Cutting the dication of o-terphenyl into fragments: lower bounds in the Hubbard model

The neutral parent is C₁₈H₁₄, with the SMILES c1ccc(-c2ccccc2-c2ccccc2)cc1. Its 18 carbons, numbered in that order, have one π orbital each, and the 20 bonds are 1–2–…–16, 17–18, 1–18, 4–17, 5–10 and 11–16. The Hamiltonian is H = −Σ tᵢⱼhᵢⱼ + U Σ nᵢ↑nᵢ↓, where hᵢⱼ = Σσ (c†ᵢσ cⱼσ + h.c.) hops along a bond. The hopping tᵢⱼ is 0.9 on 4–5 and 10–11, and 1 on the other bonds, with U = 8.

We bound E₀, the lowest energy of this finite lattice model with 16 π electrons, using interacting pieces of at most six atoms.

Bounds are rounded outwards (lower ones down, upper ones up). Gaps and percentages come from the printed numbers.

From above, the best determinant found, which breaks spin symmetry with |n↑ − n↓| up to 0.94, gives −6.788 and a matrix-product state of bond dimension 200 gives E₀ ≤ −9.588, with a hopping energy of −14.2. For a lower bound, put xᵢ = nᵢ − 1 and qᵢ = xᵢ²/2. Since Σxᵢ = −2, the on-site terms equal 8Σqᵢ − 8, and any multiple μ(Σxᵢ + 2) can be subtracted. If H is cut into pieces, E₀ is at least the sum of their lowest eigenvalues, each taken over all electron numbers N and spins S (Anderson's bound).

Start with the hexagons with linking pieces. A linking piece is a bond that those rings miss, with its neighbours if that makes at most six. Each term is shared equally among those of the five pieces that contain it. Here μ = −2.4, which leaves a constant of −3.2. Like pieces share a row.

piece | how many | N, S | energy ≥
−(h₁₂ + h₁,₁₈ + h₂₃ + h₁₇,₁₈) − 0.5(h₃₄ + h₄,₁₇) + 8(q₁ + q₂ + q₁₈) + 4(q₃ + q₄ + q₁₇) + 2.4(x₁ + x₂ + x₁₈) + 1.2(x₃ + x₄ + x₁₇) | 2 | 6, 0 | −1.963
−0.5(h₃₄ + h₄,₁₇ + h₅₆) − 0.9h₄₅ − (1/3)h₅,₁₀ + 4(q₃ + q₄ + q₆ + q₁₇) + (8/3)(q₅ + q₁₀) + 1.2(x₃ + x₄ + x₆ + x₁₇) + 0.8(x₅ + x₁₀) | 2 | 6, 0 | −1.157
−0.5(h₅₆ + h₉,₁₀) − (1/3)h₅,₁₀ − (h₆₇ + h₇₈ + h₈₉) + (8/3)(q₅ + q₁₀) + 4(q₆ + q₉) + 8(q₇ + q₈) + 0.8(x₅ + x₁₀) + 1.2(x₆ + x₉) + 2.4(x₇ + x₈) | 1 | 6, 0 | −1.814

So E₀ ≥ −3.2 − 2×1.963 − 2×1.157 − 1.814 = −11.254. The pieces' ground states disagree: ⟨h₅,₁₀⟩ is 0.43 in {3, 4, 5, 6, 10, 17} but 0.80 in {5, 6, 7, 8, 9, 10} (the symmetry-averaged trial state has 0.59), and ⟨q₅⟩ is 0.013 in {5, 9, 10, 11, 12, 16} but 0.095 in {3, 4, 5, 6, 10, 17} (the trial state has 0.122). Moving a little of a term to the piece where it contributes the higher energy raises the sum.

The next table tunes the shares, then adds a free-electron piece that spans the whole graph (its minimum is −Σ|one-electron levels|), and then lets overlapping pieces trade terms Sᵢ·Sⱼ, xᵢxⱼ and longer hops that cancel in the sum. Each entry has its own tuned μ.

pieces | how many | atoms in each | equal | tuned | free piece | trades | gap/hopping energy | seconds
bonds | 20 | 2 | −18.40 | −18.31 | −17.06 | −17.06 | 53% | 0.8
stars (an atom and its neighbours) | 18 | 3–4 | −12.96 | −12.07 | −12.07 | −12.06 | 17% | 1.6
connected triples | 26 | 3 | −13.83 | −13.14 | −13.14 | −12.95 | 24% | 1.9
hexagons with linking pieces | 5 | 6 | −11.10 | −10.30 | −10.30 | −10.23 | 4.5% | 10
connected sets of four | 39 | 4 | −13.45 | −11.51 | −11.51 | −11.45 | 13% | 4.7
bonds with all their neighbours | 20 | 4–6 | −12.56 | −11.28 | −11.28 | −11.13 | 11% | 13

For the hexagons with linking pieces, the three steps remove 53%, 0% and 5% of the equal shares' gap.

Here is a whole certificate on the hexagons with linking pieces, with the shares from the column “tuned” rounded. Here μ = −2.6, which leaves a constant of −2.8. Copies are images under the symmetries of H. A piece's slack is its mean in the symmetry-averaged trial state less its bound.

piece | copies | N, S | energy ≥ | slack
−(h₁₂ + h₁,₁₈ + h₂₃ + h₁₇,₁₈) − 0.7(h₃₄ + h₄,₁₇) + 8(q₁ + q₂ + q₁₈) + 7.1(q₃ + q₁₇) + 3.2q₄ + 2.6(x₁ + x₂ + x₁₈) + 2.35(x₃ + x₁₇) + 1.05x₄ | 2 | 5, 1/2 | −1.964 | 0.059
−0.3(h₃₄ + h₄,₁₇ + h₅,₁₀) − 0.9h₄₅ − 0.45h₅₆ + 0.9(q₃ + q₁₇) + 4.8q₄ + 5.15q₅ + 1.3q₆ + 0.45q₁₀ + 0.25(x₃ + x₁₇) + 1.55x₄ + 1.75x₅ + 0.35x₆ + 0.1x₁₀ | 2 | 6, 0 | −0.957 | 0.240
−0.55(h₅₆ + h₉,₁₀) − 0.4h₅,₁₀ − (h₆₇ + h₇₈ + h₈₉) + 2.4(q₅ + q₁₀) + 6.7(q₆ + q₉) + 8(q₇ + q₈) + 0.75(x₅ + x₁₀) + 2.25(x₆ + x₉) + 2.6(x₇ + x₈) | 1 | 6, 0 | −1.688 | 0.144

So E₀ ≥ −2.8 − 2×1.964 − 2×0.957 − 1.688 = −10.330. The slacks of all copies add up to 0.742, which is this certificate's gap, and 65% of that lies in the piece on {3, 4, 5, 6, 10, 17} and its image. The best entry in the table of all the cuts gives −10.23 ≤ E₀ ≤ −9.588.